Temple's bound for LiHe₂H₃⁹⁺ as a piece of the diamond lattice

Nuclei 1–6, of charges 1, 3, 2, 1, 2, 1, are fixed at (0,3,1), (1,0,2), (1,2,0), (2,1,1), (3,2,2) and (4,3,1), in units of 0.8/√3. An electron in ℝ³, at distances r₁, …, r₆ from them, has H = −½Δ − 1/r₁ − 3/r₂ − 2/r₃ − 1/r₄ − 2/r₅ − 1/r₆ in atomic units. We enclose its ground energy E from a trial function's mean ⟨H⟩ and variance σ².

Bounds are rounded outwards (lower ones down, upper ones up), and gaps come from the printed numbers. Each basis's ⟨H⟩ and Eckart's numerator are rounded up, and ρ and Eckart's denominator down.

The point group is C₁, and no two sites are equivalent. The distances, which the sums use unrounded, are
site | to 1 | to 2 | to 3 | to 4 | to 5 | to 6 | others' charge/distance, summed | ⟨H⟩ in its 1s orbital
1 | 0 | 1.53 | 0.8 | 1.31 | 1.53 | 1.85 | 7.07 | −6.11
2 | 1.53 | 0 | 1.31 | 0.8 | 1.31 | 2.01 | 5.46 | −9.92
3 | 0.8 | 1.31 | 0 | 0.8 | 1.31 | 1.53 | 6.98 | −8.64
4 | 1.31 | 0.8 | 0.8 | 0 | 0.8 | 1.31 | 10.3 | −7.34
5 | 1.53 | 1.31 | 1.31 | 0.8 | 0 | 0.8 | 6.98 | −8.64
6 | 1.85 | 2.01 | 1.53 | 1.31 | 0.8 | 0 | 6.60 | −5.79

If ρ is at most the next level, then ⟨(H−E)(H−ρ)⟩ ≥ 0, so E ≥ ⟨H⟩ − σ²/(ρ − ⟨H⟩) once ⟨H⟩ < ρ. Birman–Schwinger with N Sturmian shells on each of the 6 sites and a bounded tail certifies these floors under the first three levels:
N | lowest | second | third | time
2 | −14.4 | −11.6 | −11.1 | 90 ms
4 | −11.1 | −9.37 | −8.26 | 0.2 s
6 | −10.8 | −9.00 | −8.06 | 0.7 s
8 | −10.69 | −8.904 | −8.010 | 6.7 s
So take ρ = −8.91.

As a first trial function u, add up
e^(−0.8r₂²) + 10e^(−6r₂²);
3e^(−6r₃²);
2e^(−0.8r₄²) + 5e^(−6r₄²);
3e^(−6r₅²).
With T = −½Δ and V = T − H, normalized u has ⟨T⟩ = 3.23, ⟨V⟩ = 13.40, ‖Tu‖² = 34.8, 2⟨Tu,Vu⟩ = 129.2 and ⟨V²⟩ = 217.6. So ⟨H⟩ is in [−10.18, −10.17] and σ² = ‖Hu‖² − ⟨H⟩² ≈ 34.8 − 129.2 + 217.6 − 103.5, from unrounded integrals, is at most 19.8, which gives E ≥ −10.18 − 19.8/1.26 ≥ −25.9.

Now give each site Gaussians with exponents 0.15×2.5ʲ, j = 0–31 for s, 1–10 for p, 1–6 for d and 2–4 for f; the interval integrals take 44 s. Temple uses the Ritz vector, and Lehmann's bound is Temple's maximized over the basis, which grows in j or in angular momentum, whichever gives the smaller σ². The split is the percentage of σ² within 0.05 of a site, from 0.05 to 0.5, and beyond 0.5 (uncertified).
basis | size | ⟨H⟩ | σ² ≤ | split | Temple | Lehmann | its gap/(−E)
s, j≤3 | 24 | −10.19 | 12.0 | 37/52/11 | −19.6 | −17.0 | 64%
s, j≤6 | 42 | −10.51 | 11.2 | 81/15/4 | −17.6 | −14.1 | 34%
s, j≤10 | 66 | −10.52 | 3.01 | 71/16/13 | −12.4 | −11.9 | 13%
s, j≤15 | 96 | −10.528 | 1.09 | 21/44/35 | −11.21 | −11.16 | 5.9%
sp, j≤15 | 276 | −10.6256 | 0.240 | 91/6/3 | −10.766 | −10.721 | 0.90%
sp, j≤20 | 306 | −10.6256 | 0.0431 | 52/30/18 | −10.651 | −10.649 | 0.22%
sp, j≤25 | 336 | −10.6256 | 0.0235 | 11/55/34 | −10.640 | −10.639 | 0.13%
spd, j≤25 | 516 | −10.62642 | 0.00395 | 59/22/19 | −10.6288 | −10.6286 | 0.021%
spd, j≤31 | 552 | −10.626423 | 0.00185 | 12/48/40 | −10.62751 | −10.62736 | 0.0088%
spdf, j≤31 | 678 | −10.626455 | 0.000473 | 36/34/30 | −10.62674 | −10.62671 | 0.0024%
In the last row Temple's bound is 0.000473/1.72 ≈ 0.00028 under ⟨H⟩, and beats the Sturmian floor −10.69.

Raising the top exponent from 139698 to 1.4×10⁷ divides σ² by 5.6 and lifts Temple's bound by 0.12, while the unrounded ⟨H⟩ moves by 6×10⁻⁸. A missing cusp costs variance in proportion to (charge × ψ)² at the site. The best ψ has |ψ| = 0.16 at {1}, |ψ| = 2.1 at {2}, |ψ| = 0.65 at {3}, |ψ| = 0.89 at {4}, |ψ| = 0.62 at {5} and |ψ| = 0.097 at {6}, which, counting every site, predicts shares of <1%, 91%, 4%, 2%, 3% and <1% (rounded to total 100%); within 0.05 of the sites, the row sp, j≤15 has <1%, 91%, 4%, 2%, 3% and <1%. In the row s, j≤6, Lehmann's vector cuts Temple's error, measured from −10.626455, 2.0-fold although only 78% of it is the wanted state; 19% is the last row's second Ritz state, at −8.82.

Leaving out some of the 678 functions moves the two unrounded bounds as follows:
left out | ⟨H⟩ rises by | Lehmann falls by
j>10 | 5.5×10⁻⁵ | 0.54
exponents up to 0.375 | 1.6×10⁻⁶ | 1.3×10⁻⁵
p | 0.0033 | 0.065
d | 0.00030 | 0.0054
f | 3.2×10⁻⁵ | 0.00065
those on {1} | 0.00032 | 0.0076
those on {2} | 0.21 | 0.14
those on {3} | 0.012 | 0.034
those on {4} | 0.0089 | 0.20
those on {5} | 0.011 | 0.031
those on {6} | 0.00012 | 0.0029

The second level's floor from N = 2, −11.6, is under E itself and can't serve as ρ. With ρ = −9.37 from N = 4, Temple's last gap would be 0.00038 in place of 0.00028. Lehmann's method with two levels under ρ = −8.01 gives E ≥ −10.62662. Its floor for the second level, with the second Ritz value, puts that level in [−8.82309, −8.82263], which is [1.80336, 1.80399] above E. By Eckart's inequality, at most (⟨H⟩ − E)/(ρ − E) ≤ 0.00017/1.71 ≤ 0.00010 of the last Ritz vector's squared norm lies outside the true state. Altogether −10.62662 ≤ E ≤ −10.626455.